Three electrons in a triple well, in one dimension

Three electrons (ħ = m = 1) move in the continuum on the whole line, in the potential v(x) = −5/cosh²((x + 3)/0.75) − 6/cosh²(x/0.75) − 5/cosh²((x − 3)/0.75). They have the softened Coulomb repulsion w(r) = 2/√(r² + 1). E is the lowest doublet, and E′ the lowest quartet.

Bounds, including those on v, orbital energies and Onsager's cost, are rounded outwards (lower ones down, upper ones up). Tabulated gaps and the percentage recovered come from the printed numbers.

Cutting the line at ±7 with Neumann conditions can only lower E, and v ≥ −0.001 outside. With one, two or three electrons out there, their repulsion dropped and the rest bounded as below, the energy is at least −6.779 − 0.001 = −6.780, −4.119 − 2 × 0.001 = −4.121 or −3 × 0.001 = −0.003. So a lower bound for |x| < 7 holds on the whole line, up to −6.780.

Inside the cuts, orbitals 1 to 6 have energies of at least −4.119, −3.308, −3.307, −1.324, −0.838, −0.643. Dropping w gives E ≥ −2 × 4.119 − 3.308 = −11.546.

Onsager: w is positive definite, so the three electrons with countercharges 0.8, 1.2 and 0.8 at −3, 0 and 3 have energy ≥ 0, self-terms included. In place of their repulsion, v gains 0.8w(|x + 3|) + 1.2w(|x|) + 0.8w(|x − 3|), at a cost of ½(3 + 0.8² + 1.2² + 0.8²)w(0) + 1.92w(3) + 0.64w(6) ≤ 7.145. The new levels inside the cuts give E ≥ −2 × 0.855 − 0.790 − 7.145 = −9.645, recovering 78% of w's effect (about 2.45).

A preliminary trial state gives E ≤ −9.09. Bazley's inequality w ≥ P[P(w + c)⁻¹P]⁻¹P − c holds for any projection P and shift c > 0. If P keeps the orbital products with energy under the cutoff −9.09 + 3c, all others stay at or above −9.09, and a finite matrix gives the bound. Projected singly, the pairs in the orbitals (1,1,2), even or odd under exchange, would trade means for harmonic means:
pair | number | ⟨w⟩ | 1/⟨1/(w + 0.3)⟩ − 0.3
(1,1) even | 1 | 1.786 | 1.755
(1,2) odd | 1.5 | 0.656 − 0.001 ≈ 0.655 | 0.639
(1,2) even | 0.5 | 0.656 + 0.001 ≈ 0.657 | 0.640
First order is about −11.546 + 1.786 + 1.5 × 0.655 + 0.5 × 0.657 ≈ −8.449. The cutoff −8.19 keeps 20 doublets and gives −9.118. The best trial state's main configurations in the first eight orbitals have these uncertified weights.
orbitals | energy | in that matrix's lowest state | in the best trial state
(1,2,3) | −4.119 − 3.308 − 3.307 = −10.734 | 0.9924 | 0.9913
(1,1,2) | −2 × 4.119 − 3.308 = −11.546 | 0.0041 | 0.0041
(1,2,5) | −4.119 − 3.308 − 0.838 = −8.265 | 0.0019 | 0.0020
(1,3,6) | −4.119 − 3.307 − 0.643 = −8.069 | left out | 0.0012
(1,3,4) | −4.119 − 3.307 − 1.324 = −8.750 | 0.0012 | 0.0010
all others | – | 0.0004 | 0.0004

Rayleigh–Ritz with walls at ±7 gives upper bounds, and gaps are relative to w's effect, 2.45.
c | cutoff | Neumann states | lower | upper | gap | time
0.3 | −8.19 | 20 | −9.118 | −9.095 | 0.94% | 0.095 s
0.7 | −6.99 | 52 | −9.1008 | −9.0991 | 0.069% | 0.11 s
1.5 | −4.59 | 149 | −9.09984 | −9.09972 | 0.0049% | 0.16 s
3 | −0.09 | 618 | −9.0997682 | −9.0997622 | 0.00024% | 0.54 s
With fewer states, Neumann cuts at ±4 give −9.427 inside and −8.153 outside, and walls there give −8.781. Neumann cuts at ±5 give −9.104 inside and −6.876 outside, and walls there give −9.096. Altogether −9.0997682 ≤ E ≤ −9.0997622. Even without w, the enclosures of the orbital energies would leave a gap of 2.1×10⁻⁶.

The same method encloses the other state.
state | bound without w (inside the cuts) | main orbitals and weight | lower | upper | minus E
lowest quartet | −10.734 | (1,2,3), over 99% | −9.0987237 | −9.0987183 | [0.0010385, 0.0010499]

Other repulsions give:
w | E | E′ − E
0.2/√(r² + 1) | [−11.23395, −11.23392] | [0.66686, 0.66691]
0.5/√(r² + 1) | [−10.77107, −10.77097] | [0.44991, 0.45002]
1/√(r² + 1) | [−10.00647, −10.00624] | [0.09400, 0.09424]
3/√(r² + 1) | [−8.29091, −8.29087] | [0.00046, 0.00051]